Rydberg blockade on an 8-site patch of the Lieb lattice, at detuning Δ = 2

8 atoms sit on a square grid of spacing 1 (dots are empty):
  1  2  3  4  5
  6  .  7  .  8
A radius of 1.6 blockades 11 pairs: 1–2, 1–6, 2–3, 2–6, 2–7, 3–4, 3–7, 4–5, 4–7, 4–8, 5–8. No such pair may be doubly excited. In units of half the Rabi frequency, H = −Σ σˣᵢ − Δk on the allowed configurations, where k counts excited atoms and Δ = 2. Bound the lowest energy E₀.

Bounds, including those on Hψ/ψ, ⟨k⟩ and the cliques' levels, are rounded outwards (lower ones down, upper ones up). Widths come from the printed bounds.

Keeping the blockade only inside the cliques {1,2,6}, {3,4,7}, {5,8} enlarges the space, which can only lower the energy. Each clique is then a superatom whose drive grows as √size, with lowest level −(2 + √(4 + 4×3))/2 = −3 and −(2 + √(4 + 4×2))/2 > −2.733, so E₀ ≥ −2×3 − 2.733 = −8.733.

Off-diagonal elements are ≤ 0, so E₀ ≥ min Hψ/ψ for any ψ > 0 (Barta). The N(k) configurations with k excitations leave at most F(k) atoms free to be excited. Take ψ = 1.09ᵏ. Then Hψ/ψ (last column) is lowest for an excited set that leaves the most free:
k | N | such a set | its free atoms | F | −k/1.09 − 2k − 1.09F ≥
0 | 1 | {} | {1…8} | 8 | −8.72
1 | 8 | {1} | {3,4,5,7,8} | 5 | −8.37
2 | 17 | {1,3} | {5,8} | 2 | −8.02
3 | 8 | {1,3,5} | {} | 0 | −8.76
So this ψ gives E₀ ≥ −8.76. From above, ψ = 1.4ᵏ weights the rows by N×1.96ᵏ ≈ 1, 15.7, 65.3, 60.2. The unrounded weights give ⟨k⟩ ≥ 2.299, so E₀ ≤ −(2 + 2/1.4)⟨k⟩ ≤ −7.88.

Now let ψ be any function of k. Barta gives E₀ ≥ −8.38 if every ratio r(k) = ψ(k+1)/ψ(k) has F(k)r(k) ≤ 8.38 − 2k − k/r(k−1). Rounding each down:
  r(0) = 8.38/8 → 1.047
  r(1) = (8.38 − 2 − 1/1.047)/5 → 1.084
  r(2) = (8.38 − 4 − 2/1.084)/2 → 1.267
and finally 8.38 − 6 − 3/1.267 ≈ 0.012 ≥ 0. This is a tridiagonal eigenproblem with squared off-diagonals (k+1)F(k) = 8, 10, 6. Rayleigh's upper bound replaces F(k) by its mean (k+1)N(k+1)/N(k), giving 8, 2²×17/8 ≈ 8.50, 3²×8/17 ≈ 4.24.

Or each excited atom brings its own factor:
atoms | neighbours | factor | true occupation ≈
1, 5, 6, 8 | 1: {2,6} | 1.25 | 0.39
3, 7 | 3: {2,4,7} | 1.25 | 0.38
2, 4 | 2: {1,3,6,7} | 0.45 | 0.005
Of the 34 configurations, none is worse than the first of these three:
  {2,4} excited, none free: −4 − 2/0.45 ≥ −8.445
  none excited, all free: −6×1.25 − 2×0.45 ≥ −8.400
  {1,3,5} excited, none free: −6 − 3/1.25 ≥ −8.400
So E₀ ≥ −8.445, against −8.76 with one factor.

Barta's and Rayleigh's bounds, each optimized separately, with parameters counted after symmetry and widths relative to the 2.2245 that driving provably gains below −6:
  ψ(k), from the two tridiagonal eigenvalues (3 parameters): [−8.3736, −7.9267], 20%
  a factor per excited atom (3 parameters): [−8.4022, −8.2235], 8.0%
  × a function of k (5 parameters): [−8.2615, −8.2240], 1.7%
  × a factor per free atom (7 parameters): [−8.2266, −8.2244], 0.099%
  eigenvector (all 34 configurations): [−8.2246, −8.2245]

Eigenvectors also give E₀ ≥ −7.6517 at Δ = 1.75 and −8.8178 at 2.25. By concavity in Δ, the ground state's ⟨k⟩ lies between 4(8.2245 − 7.6517) = 2.2912 and 4(8.8178 − 8.2245) = 2.3732. So a measurement finds one of the 8 maximum independent sets with probability ≥ ⟨k⟩ − 2 ≥ 0.2912 (numerically 0.47).